Two-sided bounds on the ionization energies of H₂CGeH₂

H₂CGeH₂ has the twofold axis z pointing from C to Ge, and its two ends twisted by τ from the planar (yz) form. It has C–H = 1.09 Å, C–Ge = 1.78 Å, Ge–H′ = 1.53 Å, ∠HCGe = 122°, ∠H′GeC = 122° and τ = 0°. Ĥ is the Coulomb Hamiltonian of 8 electrons (34 more are frozen) in 9 orbitals: 4b₂² 11a₁² 5b₂² 4b₁² of Hartree–Fock (RHF) in cc-pVDZ, and the lowest 5 of the 6 virtual combinations closest to the STO-3G space. Its rounded integrals define a finite-basis problem, not the continuum one. Energies are in eV, with totals counted from E(RHF) = −2115.456 Eh. The Fock levels are 4b₂ −15.59 (47% on C), 11a₁ −13.15 (40% on C), 5b₂ −13.04 (57% on H′), 4b₁ −8.23 (57% on C), 5b₁ 5.27 (57% on Ge), 12a₁ 8.31 (46% on H′), 6b₂ 12.10 (51% on Ge), 13a₁ 14.46 (51% on Ge) and 14a₁ 18.24 (46% on C). Percentages are uncertified weights of orbitals on sets of like atoms and, below, of vectors in excitations i → a of the RHF determinant (only the largest are listed).

ψ is the lowest of 1408 ¹A₁ states (in C₂v). Bound the vertical ionization energies I₁ ≤ I₂ ≤ …, counted within each symmetry, to ²B₁, ²B₂ and ²A₁ states of H₂CGeH₂⁺ in the same orbitals, with trial spaces of up to n + 1 holes and n particles (1h, 2h1p, …) and sharp floors under higher levels. Bounds are rounded outwards. Widths are taken from the printed bounds; other table entries, intermediate steps and diagnostics use unrounded values.

As exceptions, the intervals for I + ε and comparisons between bounds come from the printed numbers. In the tables, the Ritz value θ₁ is an upper bound, and so is rounded up.

A converged Temple bound fixes ψ's energy at −1.6118. Counted from there, Ritz values θ_j are upper bounds on I_j. Let W be the Gram matrix of their residuals, with W₁₁ = σ₁². Let β_m be level m + 1, rounded down after an untimed diagonalization and proved by a Cholesky factorization, so that I_(m+1) ≥ β_m. If θ_m < β_m, the eigenvalues of the m×m matrix θ_j δ_jk − W_jk/√((β_m − θ_j)(β_m − θ_k)) are lower bounds on I₁ to I_m (Lehmann; Temple for m = 1).

²B₁ has 1496 states, beginning with 93% 4b₁ hole, 90% 4b₁² → 5b₁, 61% 11a₁ 4b₁ → 12a₁ and 41% 4b₂ 5b₂ → 5b₁, and β₁ = 14.86, β₂ = 21.49 and β₃ = 22.50. The bare 4b₁ hole has θ = 8.231 + 1.612, and 25% of its variance is from 2h1p terms; its largest part is 8.0% 5b₂² 4b₁ → 12a₁². At 2h1p, θ₁ = 9.182, θ₂ = 15.901, W₁₁ = 27.69, W₂₂ = 30.20 and |W₁₂| = 3.182. Temple gives I₁ ≥ 9.182 − 27.69/(14.86 − 9.182) ≈ 4.30. For m = 2 the diagonal is 9.182 − 27.69/12.308 = 6.93 and 15.901 − 30.20/5.589 = 10.50, and the coupling 3.182/√(12.308×5.589) = 0.384, so I₁ ≥ 6.89 and I₂ ≥ 10.53.
space | size | ms | θ₁ | σ₁ | I₁ ≥ (m = 1) | I₁ ≥ (m = 2) | I₁ ≥ (m = 3) | I₂ without β₁
1h | 1 | 4 | 9.85 | 6.48 | 1.48 | – | – | –
2h1p | 17 | 10 | 9.19 | 5.26 | 4.30 | 6.89 | – | [10.53, 15.91]
3h2p | 150 | 11 | 8.44 | 1.67 | 7.99 | 8.17 | −5.08 | [12.34, 15.40]
4h3p | 540 | 42 | 8.387 | 0.820 | 8.282 | 8.334 | 8.338 | [14.73, 14.89]
5h4p | 1061 | 270 | 8.3769 | 0.200 | 8.3707 | 8.3738 | 8.3740 | [14.832, 14.873]
6h5p | 1393 | 640 | 8.3765 | 0.0503 | 8.3760 | 8.3762 | 8.3762 | [14.8673, 14.8681]
At 4h3p, m = 3 is 2.1 times as tight as Temple. At 3h2p, m = 3 is 30 times looser than Temple.

²B₂ has 1528 states, beginning with 89% 5b₂ hole, 84% 4b₂ hole, 95% 5b₂ 4b₁ → 5b₁ and 92% 4b₂ 4b₁ → 5b₁, and β₁ = 14.27, β₂ = 16.69 and β₃ = 19.81. The bare 5b₂ hole has θ = 13.035 + 1.612, and 26% of its variance is from 2h1p terms; its largest part is 17% 5b₂ 4b₁² → 5b₁². At 3h2p, Temple gives I₁ ≥ 12.671 − 2.257²/(14.27 − 12.671) ≈ 9.48.
space | size | ms | θ₁ | σ₁ | I₁ ≥ (m = 1) | I₁ ≥ (m = 2) | I₁ ≥ (m = 3) | I₂ without β₁
1h | 2 | 6 | 14.65 | 7.28 | – | – | – | ≤ 17.20
2h1p | 24 | 9 | 13.72 | 5.76 | −46.62 | −4.46 | 7.59 | [7.98, 15.21]
3h2p | 164 | 12 | 12.68 | 2.26 | 9.48 | 10.27 | 11.84 | [11.99, 14.49]
4h3p | 550 | 40 | 12.59 | 1.19 | 11.74 | 12.23 | 12.38 | [14.12, 14.30]
5h4p | 1084 | 240 | 12.5574 | 0.265 | 12.5164 | 12.5402 | 12.5476 | [14.247, 14.277]
6h5p | 1418 | 680 | 12.5566 | 0.0890 | 12.5519 | 12.5546 | 12.5554 | [14.2737, 14.2746]
At 2h1p, m = 3 is 9.8 times as tight as Temple.

²A₁ has 1552 states, beginning with 92% 11a₁ hole, 85% 11a₁ 4b₁ → 5b₁, 65% 4b₁² → 12a₁ and 75% 11a₁ 4b₁ → 5b₁, and β₁ = 17.57, β₂ = 18.47 and β₃ = 21.26. The bare 11a₁ hole has θ = 13.153 + 1.612, and 26% of its variance is from 2h1p terms; its largest part is 21% 11a₁ 4b₁² → 5b₁². At 2h1p, Temple gives I₁ ≥ 14.083 − 5.227²/(17.57 − 14.083) ≈ 6.24.
space | size | ms | θ₁ | σ₁ | I₁ ≥ (m = 1) | I₁ ≥ (m = 2) | I₁ ≥ (m = 3)
1h | 1 | 4 | 14.77 | 6.53 | −0.45 | – | –
2h1p | 25 | 9 | 14.09 | 5.23 | 6.24 | −869 | 1.26
3h2p | 162 | 12 | 13.09 | 1.87 | 12.30 | −9.43 | 11.49
4h3p | 564 | 39 | 13.03 | 1.09 | 12.75 | 12.80 | 12.87
5h4p | 1093 | 220 | 13.0012 | 0.257 | 12.9867 | 12.9890 | 12.9931
6h5p | 1441 | 720 | 13.0003 | 0.0808 | 12.9988 | 12.9990 | 12.9994
At 5h4p, m = 3 is 1.8 times as tight as Temple. At 2h1p, m = 2 is 110 times looser than Temple.

The best bounds, including those from β, compare with Koopmans' theorem (ε is the Fock level, as rounded) as follows, for the distinct tabulated levels enclosed to within 2 eV:
state | largest part | I | width/I | Koopmans' −ε | I + ε
1 ²B₁ | 93% 4b₁ hole | [8.3762, 8.3765] | 0.0036% | 8.23 | [0.1462, 0.1465]
1 ²B₂ | 89% 5b₂ hole | [12.5554, 12.5566] | 0.0096% | 13.04 | [−0.4846, −0.4834]
1 ²A₁ | 92% 11a₁ hole | [12.9994, 13.0003] | 0.0069% | 13.15 | [−0.1506, −0.1497]
2 ²B₂ | 84% 4b₂ hole | [14.2737, 14.2746] | 0.0063% | 15.59 | [−1.3163, −1.3154]
2 ²B₁ | 90% 4b₁² → 5b₁ | [14.8673, 14.8681] | 0.0054% | – | –